Frustration among nine commuting Pauli strings on five qubits

Each site has a spin ½ with Pauli matrices X, Y, Z, and a string is a product of these. Using the relations among its commuting terms, find the lowest eigenvalue E₀ of
  (a) H = X₂Z₃ − Z₄Z₅ − Z₁Z₂X₃ + Z₁Y₂Y₃ − X₁X₂Z₄ − X₁X₂Z₅ − X₁Z₃Z₅ − Y₁Y₂X₃Z₅ − Z₂X₃X₄Y₅
  (b) H = 4Z₂Z₃ + 5X₄Z₅ + 2Z₁Y₂Y₃ − 5X₁Z₂X₄ − 4X₁Z₂Z₅ − 2X₁Z₃X₄ − 5X₁Z₃Z₅ + 2Y₁Z₃Z₄Y₅ − 5Y₂Y₃Z₄X₅
  (c) H = 3X₂Z₃ + 5Z₄Z₅ + 5X₁X₂Z₄ + 3X₁X₂Z₅ − 2X₁Z₃Z₄ + 2X₁Z₃Z₅ − 2Y₁Z₂Y₃Z₄ + 5Y₁Z₂Y₃Z₅ − 5Y₂Y₃Y₄X₅
  (d) H = Z₂X₃ − Z₄X₅ − Y₁Y₂Y₃ − Z₁Z₂Z₄ − Z₁Z₂X₅ − Z₁X₃X₅ − Y₁X₄Z₅ − X₁Y₂Z₃Z₄ − X₁X₂Y₃Z₄

(a) Give each string the sign that H favours: g₁ = −X₂Z₃, g₂ = Z₄Z₅, g₃ = Z₁Z₂X₃, g₄ = −Z₁Y₂Y₃, g₅ = X₁X₂Z₄, g₆ = X₁X₂Z₅, g₇ = X₁Z₃Z₅, g₈ = Y₁Y₂X₃Z₅, g₉ = Z₂X₃X₄Y₅. With the projectors uₖ = (1 − gₖ)/2,
  H = −9 + 2u₁ + 2u₂ + 2u₃ + 2u₄ + 2u₅ + 2u₆ + 2u₇ + 2u₈ + 2u₉.

Where a product is −1, at least one factor is −1. Among the frustrated products are
  g₃g₆g₈ = (−Y₁Y₂X₃Z₅)(Y₁Y₂X₃Z₅) = −1, so u₃ + u₆ + u₈ ≥ 1
  g₁g₂g₅g₇ = (−X₂Z₃Z₄Z₅)(X₁X₂Z₄)(X₁Z₃Z₅) = (−X₁Z₃Z₅)(X₁Z₃Z₅) = −1, so u₁ + u₂ + u₅ + u₇ ≥ 1
With weights 2 and 2 they add up to 2u₁ + 2u₂ + 2u₃ + 2u₅ + 2u₆ + 2u₇ + 2u₈ ≥ 4. No coefficient exceeds H's, so E₀ ≥ −9 + 4 = −5.

The strings g₁, g₂, g₃, g₅ and g₉ are independent, so some state has g₁ = g₂ = g₃ = g₅ = g₉ = 1. In it
  g₄ = g₁g₃ = 1
  g₆ = g₂g₅ = 1
  g₇ = −g₁g₂g₅ = −1
  g₈ = −g₂g₃g₅ = −1
It pays for g₇ and g₈, and has energy −9 + 2 + 2 = −5. The bounds meet, so E₀ = −5.

(b) Let g₁ = −Z₂Z₃, g₂ = −X₄Z₅, g₃ = −Z₁Y₂Y₃, g₄ = X₁Z₂X₄, g₅ = X₁Z₂Z₅, g₆ = X₁Z₃X₄, g₇ = X₁Z₃Z₅, g₈ = −Y₁Z₃Z₄Y₅, g₉ = Y₂Y₃Z₄X₅. Then
  H = −34 + 8u₁ + 10u₂ + 4u₃ + 10u₄ + 8u₅ + 4u₆ + 10u₇ + 4u₈ + 10u₉.

Among the frustrated products are
  g₁g₅g₇ = (−X₁Z₃Z₅)(X₁Z₃Z₅) = −1, so u₁ + u₅ + u₇ ≥ 1
  g₂g₄g₅ = (−X₁Z₂Z₅)(X₁Z₂Z₅) = −1, so u₂ + u₄ + u₅ ≥ 1
  g₂g₆g₇ = (−X₁Z₃Z₅)(X₁Z₃Z₅) = −1, so u₂ + u₆ + u₇ ≥ 1
With weights 6, 2 and 4 they add up to 6u₁ + 6u₂ + 2u₄ + 8u₅ + 4u₆ + 10u₇ ≥ 12, so E₀ ≥ −34 + 12 = −22.

The strings g₁, g₂, g₃, g₄ and g₈ are independent, so some state has g₁ = g₂ = g₃ = g₄ = g₈ = 1. In it
  g₅ = −g₂g₄ = −1
  g₆ = −g₁g₄ = −1
  g₇ = g₁g₂g₄ = 1
  g₉ = g₁g₂g₃g₄g₈ = 1
It pays for g₅ and g₆, and has energy −34 + 8 + 4 = −22. The bounds meet, so E₀ = −22.

(c) Let g₁ = −X₂Z₃, g₂ = −Z₄Z₅, g₃ = −X₁X₂Z₄, g₄ = −X₁X₂Z₅, g₅ = X₁Z₃Z₄, g₆ = −X₁Z₃Z₅, g₇ = Y₁Z₂Y₃Z₄, g₈ = −Y₁Z₂Y₃Z₅, g₉ = Y₂Y₃Y₄X₅. Then
  H = −32 + 6u₁ + 10u₂ + 10u₃ + 6u₄ + 4u₅ + 4u₆ + 4u₇ + 10u₈ + 10u₉.

Among the frustrated products are
  g₁g₄g₆ = (X₁Z₃Z₅)(−X₁Z₃Z₅) = −1, so u₁ + u₄ + u₆ ≥ 1
  g₂g₃g₄ = (X₁X₂Z₅)(−X₁X₂Z₅) = −1, so u₂ + u₃ + u₄ ≥ 1
With weights 4 and 2 they add up to 4u₁ + 2u₂ + 2u₃ + 6u₄ + 4u₆ ≥ 6, so E₀ ≥ −32 + 6 = −26.

The strings g₁, g₂, g₃, g₇ and g₉ are independent, so some state has g₁ = g₂ = g₃ = g₇ = g₉ = 1. In it
  g₄ = −g₂g₃ = −1
  g₅ = g₁g₃ = 1
  g₆ = g₁g₂g₃ = 1
  g₈ = g₂g₇ = 1
It pays for g₄, and has energy −32 + 6 = −26. The bounds meet, so E₀ = −26.

(d) Let g₁ = −Z₂X₃, g₂ = Z₄X₅, g₃ = Y₁Y₂Y₃, g₄ = Z₁Z₂Z₄, g₅ = Z₁Z₂X₅, g₆ = Z₁X₃X₅, g₇ = Y₁X₄Z₅, g₈ = X₁Y₂Z₃Z₄, g₉ = X₁X₂Y₃Z₄. Then
  H = −9 + 2u₁ + 2u₂ + 2u₃ + 2u₄ + 2u₅ + 2u₆ + 2u₇ + 2u₈ + 2u₉.

Among the frustrated products are
  g₁g₅g₆ = (−Z₁X₃X₅)(Z₁X₃X₅) = −1, so u₁ + u₅ + u₆ ≥ 1
  g₃g₄g₉ = (−X₁X₂Y₃Z₄)(X₁X₂Y₃Z₄) = −1, so u₃ + u₄ + u₉ ≥ 1
With weights 2 and 2 they add up to 2u₁ + 2u₃ + 2u₄ + 2u₅ + 2u₆ + 2u₉ ≥ 4, so E₀ ≥ −9 + 4 = −5.

The strings g₁, g₂, g₃, g₄ and g₇ are independent, so some state has g₁ = g₂ = g₃ = g₇ = 1, g₄ = −1. In it
  g₅ = g₂g₄ = −1
  g₆ = −g₁g₂g₄ = 1
  g₈ = −g₁g₃g₄ = 1
  g₉ = −g₃g₄ = 1
It pays for g₄ and g₅, and has energy −9 + 2 + 2 = −5. The bounds meet, so E₀ = −5.